Density-matrix conditions for a seven-site cluster with 11 bonds in the Hubbard model

The seven sites have one orbital each, and the 11 bonds are 1–2–3–4–5–6, 1–4, 1–5, 1–7, 2–7, 3–7 and 4–7. The Hamiltonian is H = −t Σ hᵢⱼ + U Σ nᵢ↑nᵢ↓, where hᵢⱼ = Σσ (c†ᵢσ cⱼσ + h.c.) hops along a bond. Here t = 1 and U = 3, so energies are in units of t.

We bound E₀, the lowest energy of this finite lattice model with seven electrons and any spin, by minimizing ⟨H⟩ under conditions that every two-electron density matrix obeys. The dual solutions are verified in interval arithmetic.

Bounds are rounded outwards (lower ones down, upper ones up). Gaps, gains and their percentages come from the printed numbers.

The one-electron levels are −3.489, −1.289, 0 (twice), 1, 1.778 and 2, so seven free electrons leave an open shell, with three in the two orbitals at 0. The best determinant found gives E₀ ≤ −4.703 and a Lanczos vector of spin 1/2 over 1225 determinants gives E₀ ≤ −5.395, a correlation energy of 0.692.

Averaged over spin rotations and the symmetry (1↔4, 2↔3), the one- and two-electron density matrices have 365 distinct entries, which fix ⟨H⟩ and are tied by ⟨Σnᵢ⟩ = 7 and ⟨c†c(Σnᵢ − 7)⟩ = 0. Condition D asks for ⟨A†A⟩ ≥ 0 for every combination A of products cc, which gives blocks of 28 singlet and 21 triplet pairs. Alone, it lets all 21 electron pairs take the ground state of two electrons with the one-body terms divided by 6. That energy is at least −0.9952 for a singlet and −0.7965 for a triplet, so E₀ ≥ 21×(−0.9952) = −20.8992. This puts 6.35 electrons in one orbital.

Q does the same for c†c†, and G for c†c less a constant, with 49 charge and 49 spin operators. T1 and T2 ask for ⟨A†A + AA†⟩ ≥ 0 with A made of ccc or of c†cc, in which three-electron terms cancel; T2 has 343 spin-½ and 147 spin-3/2 operators. Symmetry splits the blocks further.

conditions | largest block | seconds | E₀ ≥ | gap/correlation energy
DQ | 18 | 0.1 | −6.577 | 171%
DG | 29 | 0.2 | −5.934 | 78%
DQG | 29 | 0.3 | −5.797 | 58%
DQG + T1 | 60 | 0.6 | −5.598 | 29%
DQG + T2 terms within a bond | 41 | 0.3 | −5.793 | 58%
DQG + T2 terms on any two sites | 77 | 0.5 | −5.733 | 49%
DQG + T1 + T2 | 185 | 4.1 | −5.513 | 17%
DQG at Sᶻ = ½, without the spin average | 57 | 1.4 | −5.721 | 47%

The optima found violate the missing conditions by these lowest eigenvalues, for A with a unit vector of coefficients over distinct products of spin orbitals.

optimum | Q (singlet, triplet) | G (charge, spin) | T1 (spin ½, 3/2) | T2 (spin ½, 3/2)
D | −2.3, −2.3 | −2.5, −16 | −2.4, −2.4 | −16, −16
DQ | imposed | −0.25, −0.25 | −0.11, −0.062 | −0.33, −0.29
DG | −0.094, −0.011 | imposed | −0.12, −0.027 | −0.14, −0.047
DQG | imposed | imposed | −0.049, −0.023 | −0.061, −0.041
DQG + T1 | imposed | imposed | imposed | −0.014, −0.017

A most violated T2 operator at the DQG optimum has 1%, 51% and 48% of its weight on one, two and three sites. Of the 0.284 that T1 and T2 gain together, T1 alone brings 70% and T2 within bonds 1%. Taking one block out of DQG lowers its unrounded bound by 0.218 for G's spin block, 0.134 for Q's singlets, 0.102 for D's singlets, 0.038 for G's charge block, 0.003 for D's triplets and 0.002 for Q's triplets. Some of the uncertified optimal moments compare with the symmetry-averaged trial state's as follows.

moment | DQ | DQG | all five | trial state
⟨n₁⟩ | 1.029 | 1.022 | 1.033 | 1.048
⟨n₂⟩ | 1.022 | 1.029 | 1.032 | 1.037
⟨n₅⟩ | 1.020 | 1.029 | 1.022 | 1.018
⟨n₆⟩ | 1.031 | 1.037 | 1.030 | 1.017
⟨n₇⟩ | 0.848 | 0.833 | 0.818 | 0.794
⟨n₁↑n₁↓⟩ | 0.102 | 0.135 | 0.164 | 0.187
⟨n₂↑n₂↓⟩ | 0.092 | 0.125 | 0.147 | 0.162
⟨n₅↑n₅↓⟩ | 0.106 | 0.159 | 0.171 | 0.178
⟨n₆↑n₆↓⟩ | 0.073 | 0.092 | 0.094 | 0.081
⟨n₇↑n₇↓⟩ | 0.036 | 0.072 | 0.088 | 0.093
⟨h₁₂⟩ | 0.900 | 0.808 | 0.907 | 1.036
⟨h₁₄⟩ | 0.301 | 0.370 | 0.306 | 0.207
⟨h₁₅⟩ | 0.874 | 0.898 | 0.925 | 0.986
⟨h₁₇⟩ | 0.580 | 0.638 | 0.599 | 0.549
⟨h₂₃⟩ | 0.193 | 0.380 | 0.262 | 0.062
⟨S₁·S₂⟩ | −0.293 | −0.158 | −0.179 | −0.215
⟨S₁·S₄⟩ | 0.012 | −0.006 | 0.020 | 0.051
⟨S₁·S₅⟩ | −0.286 | −0.159 | −0.163 | −0.173
⟨S₁·S₇⟩ | −0.114 | −0.071 | −0.045 | −0.014
natural occupation 3 | 1.691 | 1.536 | 1.648 | 1.819
natural occupation 4 | 1.125 | 1.166 | 1.086 | 1.002
natural occupation 5 | 0.171 | 0.255 | 0.223 | 0.140

As the electron number N varies, the first three rungs give these lower bounds.

N | best determinant | trial spin | E₀ ≤ | DQ | DG | DQG | last gap/correlation energy
3 | −7.492 | 1/2 | −7.658 | −7.830 | −7.686 | −7.679 | 13%
4 | −7.747 | 0 | −8.201 | −8.624 | −8.263 | −8.248 | 10%
5 | −7.238 | 1/2 | −7.701 | −8.491 | −7.936 | −7.923 | 48%
6 | −6.527 | 1 | −6.978 | −7.957 | −7.317 | −7.297 | 71%
7 | −4.703 | 1/2 | −5.395 | −6.577 | −5.934 | −5.797 | 58%
8 | −2.674 | 0 | −3.372 | −4.417 | −3.936 | −3.681 | 44%
9 | −0.183 | 1/2 | −0.739 | −1.427 | −1.354 | −0.911 | 31%